Checking a proposed bound for the transverse-field Ising model on an open chain of six sites

Each site has a spin ½ with Pauli matrices X, Y, Z, and a string is a product of these. A bound on the lowest eigenvalue E₀ is claimed by adding the numbered lines. Is the proof sound, and is the claim true?
  (a) H = 4Z₁Z₂ + 4Z₂Z₃ + 4Z₃Z₄ + 4Z₄Z₅ + 4Z₅Z₆ − 2X₁ − X₂ − X₃ − X₄ − X₅ − 2X₆
    (1) −2X₁ + 4Z₁Z₂ ≥ −2√5, as these anticommute
    (2) −X₂ ≥ −1
    (3) −X₃ + 4Z₂Z₃ + 4Z₃Z₄ ≥ −√33, as these anticommute
    (4) −X₄ ≥ −1
    (5) −X₅ + 4Z₄Z₅ ≥ −√17, as these anticommute
    (6) −2X₆ + 4Z₅Z₆ ≥ −2√5, as these anticommute
    Claim: E₀ ≥ −2 − 4√5 − √17 − √33
  (b) H = −Z₁Z₂ − Z₂Z₃ − Z₃Z₄ − Z₄Z₅ − Z₅Z₆ − X₁ − X₂ − X₃ − X₄ − X₅ − X₆
    (1) −X₁ ≥ −1
    (2) −X₂ − Z₁Z₂ ≥ −√2, as these anticommute
    (3) −X₃ − Z₂Z₃ ≥ −√2, as these anticommute
    (4) −X₄ − Z₃Z₄ ≥ −√2, as these anticommute
    (5) −X₅ − Z₄Z₅ ≥ −√2, as these anticommute
    (6) −X₆ − Z₅Z₆ ≥ −√2, as these anticommute
    Claim: E₀ ≥ −1 − 5√2
  (c) H = −2Z₁Z₂ − 2Z₂Z₃ − 2Z₃Z₄ − 2Z₄Z₅ − 2Z₅Z₆ − 2X₁ − 2X₂ − X₃ − X₄ − 2X₅ − 2X₆
    (1) −2X₁ − 2Z₁Z₂ ≥ −2, as when one string is ±1 the rest have mean 0
    (2) −2X₂ − 2Z₂Z₃ ≥ −2, as when one string is ±1 the rest have mean 0
    (3) −X₃ ≥ −1
    (4) −X₄ − 2Z₃Z₄ ≥ −2, as when one string is ±1 the rest have mean 0
    (5) −2X₅ − 2Z₄Z₅ ≥ −2, as when one string is ±1 the rest have mean 0
    (6) −2X₆ − 2Z₅Z₆ ≥ −2, as when one string is ±1 the rest have mean 0
    Claim: E₀ ≥ −11

Proved bounds are rounded outwards (lower ones down, upper ones up). Percentages come from the rounded numbers as printed.

(a) Line by line:
(1) (−2X₁ + 4Z₁Z₂)² = 20, so the minimum is −2√5.
(2) (−X₂)² = 1, so the minimum is −1.
(3) Z₂Z₃ and Z₃Z₄ commute, and leave the cross term 2(4Z₂Z₃)(4Z₃Z₄) = 32Z₂Z₄. The square is 33 + 32Z₂Z₄, so the minimum is −√65, not −√33.
(4) (−X₄)² = 1, so the minimum is −1.
(5) (−X₅ + 4Z₄Z₅)² = 17, so the minimum is −√17.
(6) (−2X₆ + 4Z₅Z₆)² = 20, so the minimum is −2√5.
The left sides add up to H. With line (3) corrected, the argument proves only E₀ ≥ −2√5 − 1 − √65 − 1 − √17 − 2√5 = −2 − 4√5 − √17 − √65 ≥ −23.1297, against the claimed −2 − 4√5 − √17 − √33 ≈ −20.8119.

For an upper bound, take these blocks side by side (unnormalized, with Z = 1 on ↑):
  4|↑↓↑⟩ + |↓↓↑⟩ on sites 1, 2 and 3, with ⟨X₁⟩ = 8/17, ⟨X₂⟩ = ⟨X₃⟩ = 0, ⟨Z₃⟩ = 1, ⟨Z₁Z₂⟩ = −15/17, ⟨Z₂Z₃⟩ = −1
  |↓↑↑⟩ + 4|↓↑↓⟩ on sites 4, 5 and 6, with ⟨X₄⟩ = ⟨X₅⟩ = 0, ⟨Z₄⟩ = ⟨Z₄Z₅⟩ = −1, ⟨X₆⟩ = 8/17, ⟨Z₅Z₆⟩ = −15/17
A term's mean is the product of its parts' means in the blocks. This gives ⟨H⟩ = 4·(−15/17) + 4·(−1) + 4·(−1) + 4·(−1) + 4·(−15/17) − 2·(8/17) − 2·(8/17) = −356/17 ≤ −20.9411. That is below the claimed bound, so the claim is false.

Hence −23.1297 ≤ E₀ ≤ −20.9411, a gap of 10% of the trial energy's depth below the spectrum's mean (at 0). Numerically (uncertified) E₀ ≈ −21.2180, so the lower bound has 87% of the slack.

(b) Line by line:
(1) (−X₁)² = 1, so the minimum is −1.
(2) (−X₂ − Z₁Z₂)² = 2, so the minimum is −√2.
(3) (−X₃ − Z₂Z₃)² = 2, so the minimum is −√2.
(4) (−X₄ − Z₃Z₄)² = 2, so the minimum is −√2.
(5) (−X₅ − Z₄Z₅)² = 2, so the minimum is −√2.
(6) (−X₆ − Z₅Z₆)² = 2, so the minimum is −√2.
The left sides add up to H. So the proof is sound, and E₀ ≥ −1 − 5√2 ≥ −8.0711.

For an upper bound, take these blocks side by side:
  2|↑↑↑⟩ + 2|↑↑↓⟩ + |↑↓↑⟩ + 3|↑↓↓⟩ + |↓↑↑⟩ + 2|↓↑↓⟩ + 2|↓↓↑⟩ + 6|↓↓↓⟩ on sites 1, 2 and 3, with ⟨X₁⟩ = 52/63, ⟨X₂⟩ = 44/63, ⟨X₃⟩ = 2/3, ⟨Z₃⟩ = −43/63, ⟨Z₁Z₂⟩ = 11/21, ⟨Z₂Z₃⟩ = 37/63
  2|↑↑↑⟩ + |↑↑↓⟩ + |↑↓↑⟩ + 2|↑↓↓⟩ + 2|↓↑↑⟩ + 2|↓↑↓⟩ + 3|↓↓↑⟩ + 6|↓↓↓⟩ on sites 4, 5 and 6, with ⟨X₄⟩ = 2/3, ⟨Z₄⟩ = −43/63, ⟨X₅⟩ = 44/63, ⟨X₆⟩ = 52/63, ⟨Z₄Z₅⟩ = 37/63, ⟨Z₅Z₆⟩ = 11/21
This gives ⟨H⟩ = −11/21 − 37/63 − (−43/63)·(−43/63) − 37/63 − 11/21 − 52/63 − 44/63 − 2/3 − 2/3 − 44/63 − 52/63 ≤ −7.0690.

Hence −8.0711 ≤ E₀ ≤ −7.0690, a gap of 14% of the trial energy's depth below the spectrum's mean (at 0). Numerically E₀ ≈ −7.2962, so the lower bound has 77% of the slack.

(c) Line by line:
(1) (−2X₁ − 2Z₁Z₂)² = 8, so the minimum is −2√2, not −2. It is reached where no one string is ±1.
(2) (−2X₂ − 2Z₂Z₃)² = 8, so the minimum is −2√2, not −2. It is reached where no one string is ±1.
(3) (−X₃)² = 1, so the minimum is −1.
(4) (−X₄ − 2Z₃Z₄)² = 5, so the minimum is −√5, not −2. It is reached where no one string is ±1.
(5) (−2X₅ − 2Z₄Z₅)² = 8, so the minimum is −2√2, not −2. It is reached where no one string is ±1.
(6) (−2X₆ − 2Z₅Z₆)² = 8, so the minimum is −2√2, not −2. It is reached where no one string is ±1.
The left sides add up to H. With lines (1), (2), (4), (5) and (6) corrected, the argument proves only E₀ ≥ −2√2 − 2√2 − 1 − √5 − 2√2 − 2√2 = −1 − 8√2 − √5 ≥ −14.5498, against the claimed −11.

For an upper bound, take these blocks side by side:
  |↑↑⟩ + 2|↑↓⟩ + |↓↑⟩ + 4|↓↓⟩ on sites 1 and 2, with ⟨X₁⟩ = 9/11, ⟨X₂⟩ = ⟨Z₁Z₂⟩ = 6/11, ⟨Z₂⟩ = −9/11
  |↑↓⟩ + |↓↑⟩ + 7|↓↓⟩ on sites 3 and 4, with ⟨X₃⟩ = ⟨X₄⟩ = 14/51, ⟨Z₃⟩ = ⟨Z₄⟩ = −49/51, ⟨Z₃Z₄⟩ = 47/51
  |↑↑⟩ + |↑↓⟩ + 2|↓↑⟩ + 4|↓↓⟩ on sites 5 and 6, with ⟨X₅⟩ = ⟨Z₅Z₆⟩ = 6/11, ⟨Z₅⟩ = −9/11, ⟨X₆⟩ = 9/11
This gives ⟨H⟩ = −2·(6/11) − 2·(−9/11)·(−49/51) − 2·(47/51) − 2·(−49/51)·(−9/11) − 2·(6/11) − 2·(9/11) − 2·(6/11) − 14/51 − 14/51 − 2·(6/11) − 2·(9/11) = −7390/561 ≤ −13.1729. That is below the claimed bound, so the claim is false.

Hence −14.5498 ≤ E₀ ≤ −13.1729, a gap of 10% of the trial energy's depth below the spectrum's mean (at 0). Numerically E₀ ≈ −13.3957, so the lower bound has 84% of the slack.